Moment hierarchy for the transverse-field Ising antiferromagnet on the bilayer kagome lattice, J = (1, 1), h = 2.5

Spins 1/2 with Pauli matrices X, Y, Z sit on the infinite bilayer kagome lattice. Its 2D cell has six sites (A1 to A6), and A2(0,1) is A2 shifted by (0,1) cells. Each cell's 15 bonds form two symmetry classes:
class 1, J₁ = 1: A1–A2, A1–A2(0,1), A1–A3, A1–A3(−1,1), A2–A3, A2–A3(−1,0), A4–A5, A4–A5(−1,1), A4–A6, A4–A6(0,1), A5–A6, A5–A6(1,0) (in a layer, making separate nets)
class 2, J₂ = 1: A1–A4, A2–A6, A3–A5 (rungs, making dimers)
H = Σ J ZᵢZⱼ − h Σ Xᵢ counts each bond once, with h = 2.5. Bound the ground-state energy per site, e.

Bounds and proved ranges are rounded outwards (lower ends down, upper ends up). Gaps and percentages come from the printed numbers.

Let z₁, z₂ be the means of ⟨ZZ⟩ over each class and x that of ⟨X⟩ over the sites. Then e = 2z₁ + 0.5 z₂ − 2.5 x. Squares give a first bound. Products are symmetrized, so that anticommuting strings cancel, and a string outside H is bounded by ±1.
Call A1 site 0 and A2, A3, A2(0,1), A3(−1,1), A4 sites 1 to 5, with T₁ = Z₀Z₁+Z₀Z₂+Z₀Z₃+Z₀Z₄, T₂ = Z₀Z₅ and T₃ = X₀. For V = −1.3 − 0.2 T₁ − 0.2 T₂ + T₃,
  0 ≤ V² = 1.69 + 0.52 T₁ + 0.52 T₂ − 2.6 T₃ + 0.04 T₁² + 0.08 T₁T₂ − 0.4 T₁T₃ + 0.04 T₂² − 0.4 T₂T₃ + T₃².
On average T₁ = 4z₁, T₂ = z₂, T₃ = x, T₁² ≤ 12 + 4z₁, T₁T₂ ≤ 4, T₁T₃ = 0, T₂² = 1, T₂T₃ = 0 and T₃² = 1, so 2.24 z₁ + 0.52 z₂ − 2.6 x ≥ −3.53.
Multiplying by 25/28 gives e ≥ −3.15179 + R, with the remainder R = 0.03572 z₂ − 0.17858 x (rounded away from zero). Since z₂ ≥ −1 and x ≤ 1, R ≥ −0.2143. So e ≥ −3.3661.

Any state bounds e from above. These repeat a unit along the given cell vectors, perhaps with commuting or disjoint gates on top, so that interval arithmetic can evaluate them on the infinite lattice.
optimized unit | repeated by | e ≤
six unentangled spins | (1,0) (0,1) | −2.5278
six spins with 15 commuting gates exp(−iθSᶻSᶻ), one a bond, in local axes | (1,0) (0,1) | −2.7007
one 12-site cluster | (1,0) (1,−2) | −2.6592
one 16-site and one 8-site cluster joined by six 4-site gates | (2,−4) (1,0) | −2.7196

The matrix ⟨P†Q⟩ over any list of operators is positive semidefinite in every state. A ground state averaged over symmetries keeps its energy, so entries can be equated under translations and 24 point operations, and many vanish or coincide by spin symmetries and time reversal. Optimizing over the remaining entries, or moments, is a semidefinite program, whose dual certificate is verified in interval arithmetic. The list is centred on A1, with 1 included, and reach is the sum of an operator's sites' distances from the centre, in bonds. For example, with A1, A2, A4, A3 as sites 0 to 3, the matrix's real part includes
P \ Q | Z₀ | Z₁ | Z₂ | Z₃ | iY₀
Z₀ | 1 | z₁ | z₂ | z₁ | x
Z₁ | z₁ | 1 | ⟨Z₁Z₂⟩ | z₁ | 0
Z₂ | z₂ | ⟨Z₁Z₂⟩ | 1 | ⟨Z₁Z₂⟩ | 0
Z₃ | z₁ | z₁ | ⟨Z₁Z₂⟩ | 1 | 0
iY₀ | x | 0 | 0 | 0 | 1

rung | operators added (how many) | moments | e ≥ | relative gap to −2.7196 | uncertified z₁, z₂, x | seconds
1 | X, Y, Z to reach 1 (18); H's own bond strings to reach 1 (5) | 21 | −2.8043 | 3.1% | −0.23, −0.40, 0.86 | <0.1
2 | X, Y, Z to reach 2 (54); H's own bond strings to reach 5 (61) | 207 | −2.7631 | 1.6% | −0.21, −0.34, 0.87 | 0.1
3 | other Pauli strings on bonds to reach 2 (56) | 447 | −2.7450 | 0.93% | −0.18, −0.29, 0.89 | 0.2
4 | products of spins two steps apart to reach 2 (180) | 1397 | −2.7414 | 0.80% | −0.18, −0.28, 0.90 | 2
5 | X, Y, Z to reach 6 (486); H's own bond strings to reach 7 (125); other Pauli strings on bonds to reach 4 (232) | 6455 | −2.7359 | 0.60% | −0.17, −0.27, 0.90 | 120
Three-spin products live on connected triples.

Starting from rung 4's −2.7414, each group of operators is either dropped or extended by one shell, and the extensions' gains were used to choose rung 5:
operators | e ≥ if dropped | next reach (how many) | moments | e ≥ if extended
X, Y, Z | −2.7457 | 3 (120) | 1889 | −2.7378
H's own bond strings | −2.7433 | 6 (75) | 1531 | −2.7413
other Pauli strings on bonds | −2.7466 | 3 (184) | 2352 | −2.7403
products of spins two steps apart | −2.7450 | 3 (288) | 2337 | −2.7410
three-spin products | absent | 2 (270) | 2212 | −2.7407
Dropping other Pauli strings on bonds costs most, 0.0052 or 24% of that rung's gap. Of the extensions that were run, that of X, Y, Z gains most, 0.0036 or 17% of that rung's gap.

Rung 5 raises the −3.3661 worked out above to −2.7359, with a separate certificate that isn't printed. So −2.7359 ≤ e ≤ −2.7196, which is 0.1918 to 0.2081 below the unentangled state's −2.5278. Minimizing and maximizing a mean under rung 4 and e ≤ −2.7196 bounds it too.
symmetry-averaged mean | rung 5, uncertified | best trial state | proved range
z₁ | −0.170 | −0.152 | −0.226 to −0.120
z₂ | −0.270 | −0.233 | −0.422 to −0.131
x | 0.904 | 0.919 | 0.831 to 0.952
ZZ on A1–A5 (2 steps) | 0.098 | not run | 0.032 to 0.177
ZZ on A1–A2(1,0) (2 steps) | 0.048 | not run | −0.090 to 0.221
ZZ on A1–A1(1,0) (3 steps) | −0.026 | not run | −0.322 to 0.260
ZZ on A1–A5(−1,0) (3 steps) | −0.038 | not run | not run
ZZ on A1–A4(1,0) (4 steps) | 0.024 | not run | not run

At other values of h, rung 4 and a state with commuting gates, its repeating unit and angles chosen afresh for each row, give these bounds, beside the rung's uncertified means:
h | e ≥ | e ≤ | relative gap | z₁ | z₂ | x | ZZ on A1–A5
1 | −1.5596 | −1.5047 | 3.6% | −0.30 | −0.67 | 0.62 | 0.28
1.5 | −1.9040 | −1.8278 | 4.2% | −0.26 | −0.51 | 0.75 | 0.22
2 | −2.3044 | −2.2361 | 3.1% | −0.21 | −0.38 | 0.84 | 0.16
3 | −3.1998 | −3.1742 | 0.81% | −0.15 | −0.22 | 0.93 | 0.08
3.5 | −3.6707 | −3.6536 | 0.47% | −0.13 | −0.18 | 0.95 | 0.06
4.5 | −4.6327 | −4.6240 | 0.19% | −0.10 | −0.13 | 0.97 | 0.04